Grand potential of free fermions on the medial bow-tie lattice at T = 1/2

The infinite medial bow-tie lattice has sites A to E in each cell (r₁,r₂). The bonds are A–B, A–C, A–D(0,−1), A–E(0,−1), B–C, B–C(−1,0), B–D, C–E, D–E, D–E(−1,0) and their translates, where a bare letter means cell 0. Spinless fermions hop with the one-particle matrix h, whose elements are −1 on every bond, at zero chemical potential. With Boltzmann's constant 1, bound W = −T ln 2 − Ω, where Ω is the grand potential per site.

Bounds are rounded outwards (lower ones down, upper ones up), and the gaps between them come from the printed numbers.

Over h's eigenvalues ε, Ω = ⟨ε⟩/2 − T⟨ln 2cosh(ε/2T)⟩. So W is the mean of g(x) = (1/2) ln cosh(√x) over the spectrum of x = h². As a sum of T ln(1 + x/ν²) over Matsubara frequencies ν, g has derivatives of alternating sign. The largest absolute row sum of h is 4, so x ≤ 16.

Summing the squares in a row of hᵏ gives the diagonal of h²ᵏ.
At A, h²: 4×1² = 4; h⁴: 4² + 12×1² = 28; h⁶: 4×7² + 4² + 12×2² + 8×1² = 268; h⁸: 28² + 4×14² + 4×13² + 4×12² + 4×4² + 12×3² + 8×2² + 4×1² = 3028.
At B, C, D and E, h²: 4×1² = 4; h⁴: 4² + 2×2² + 8×1² = 32; h⁶: 9² + 2×8² + 7² + 2×3² + 7×2² + 12×1² = 316.

For k = 0, 1, …, the moments mₖ = ⟨xᵏ⟩ begin 1, 4, 156/5, 1532/5, 17004/5, 40996, 2622276/5, 35016596/5. The means of (16 − x)xᵏ begin 12, 164/5, 964/5, 7508/5, 67084/5, 657404/5.

A Gauss, Radau or Lobatto rule replaces the spectrum by a few weighted nodes with the same moments up to order K, fixing none, one or both ends of x's range as nodes. The others are the roots of a polynomial that is orthogonal under the weight which vanishes at those ends. The rule integrates a Hermite interpolant of g, whose remainder has one sign, so rules with a node at 0 give lower bounds and the others upper bounds.
K = 1: Lobatto gives (3/4) g(0) + (1/4) g(16), so W ≥ 0.413.
   Gauss gives g(4), so W ≤ 0.663.
K = 2: Radau gives (19/39) g(0) + (20/39) g(39/5), so W ≥ 0.539.
   Radau gives (180/199) g(41/15) + (19/199) g(16) ≈ 0.451 + 0.158, so W ≤ 0.609.
K = 3: Lobatto gives (967/2410) g(0) + 0.5513 g(241/41) + (197/4150) g(16) ≈ 0 + 0.479 + 0.078, so W ≥ 0.557.
   Gauss, from the roots of 95x² − 1135x + 1576, gives 0.7258 g(1.604) + 0.2742 g(10.34) ≈ 0.236 + 0.346, so W ≤ 0.582.
K = 4: Radau, from the roots of 197x² − 3159x + 9550, gives 0.3205 g(0) + 0.52192 g(4.0419) + 0.15762 g(11.994) ≈ 0 + 0.34840 + 0.21839, so W ≥ 0.5667.
   Radau, from the roots of 967x² − 9137x + 9438, gives 0.632331 g(1.18041) + 0.3400473 g(8.268404) + 0.0276214 g(16) ≈ 0.158442 + 0.371589 + 0.045675, so W ≤ 0.5758.
K = 5: Lobatto, from the roots of 3146x² − 39209x + 86447, gives 0.2587 g(0) + 0.48192 g(2.8620) + 0.2389368 g(9.601134) + 0.020418 g(16) ≈ 0 + 0.24866 + 0.28761 + 0.03376, so W ≥ 0.5700.
   Gauss, from the roots of 15302x³ − 323499x² + 1675165x − 1296024, gives 0.5644 g(0.9350) + 0.3547 g(6.713) + 0.08086 g(13.49) ≈ 0.1154 + 0.3376 + 0.1205, so W ≤ 0.5735.
K = 6: Radau, from the roots of 54001x³ − 1310198x² + 8614712x − 12745237, gives 0.2055 g(0) + 0.455077 g(2.08236) + 0.28439 g(7.9840) + 0.055071 g(14.196) ≈ 0 + 0.18298 + 0.30372 + 0.08468, so W ≥ 0.5713.
   Radau, from the roots of 223661x³ − 3900986x² + 16666814x − 10867563, gives 0.51596 g(0.79230) + 0.332603 g(5.501) + 0.136319 g(11.148) + 0.0151137 g(16) ≈ 0.09101 + 0.27630 + 0.18042 + 0.02499, so W ≤ 0.5728.

Gaps are relative to the last row's midpoint, W ≈ 0.572, and some odd K are skipped.
K | W ≥ | W ≤ | gap/W
6 | 0.5713 | 0.5728 | 0.26%
7 | 0.57174 | 0.57229 | 0.096%
8 | 0.57189 | 0.57213 | 0.042%
10 | 0.571982 | 0.572023 | 0.0072%
12 | 0.5719977 | 0.5720051 | 0.0013%
14 | 0.5720005 | 0.5720020 | 0.00026%
16 | 0.57200107 | 0.57200134 | 4.7×10⁻⁵%
These rules and 20 exact moments took 0.2 s. The high-temperature series begins 1 − 13/10 + 766/225 − 24089/2100 ≈ −8.367, with growing terms. Over a range of T, K = 8 gives:
T | W ≥ | W ≤
2 | 0.232447 | 0.232448
1 | 0.397289 | 0.397290
1/2 | 0.57189 | 0.57213
1/4 | 0.7002 | 0.7044
1/8 | 0.772 | 0.786

Now reverse the hopping's sign on the bond B–C and its translates.
At A, h²: 4×1² = 4; h⁴: 4² + 12×1² = 28; h⁶: 4×7² + 8×2² + 8×1² = 236.
At B, C, D and E, h²: 4×1² = 4; h⁴: 4² + 2² + 8×1² = 28; h⁶: 8² + 2×7² + 6² + 4×2² + 14×1² = 228.
The moments become 1, 4, 28, 1148/5, 10252/5, 19340, …, first differing at m₂. With the same K for both models, it takes K = 4 to prove that this lowers Ω, by W ≥ 0.5783 against the old bound, W ≤ 0.5758.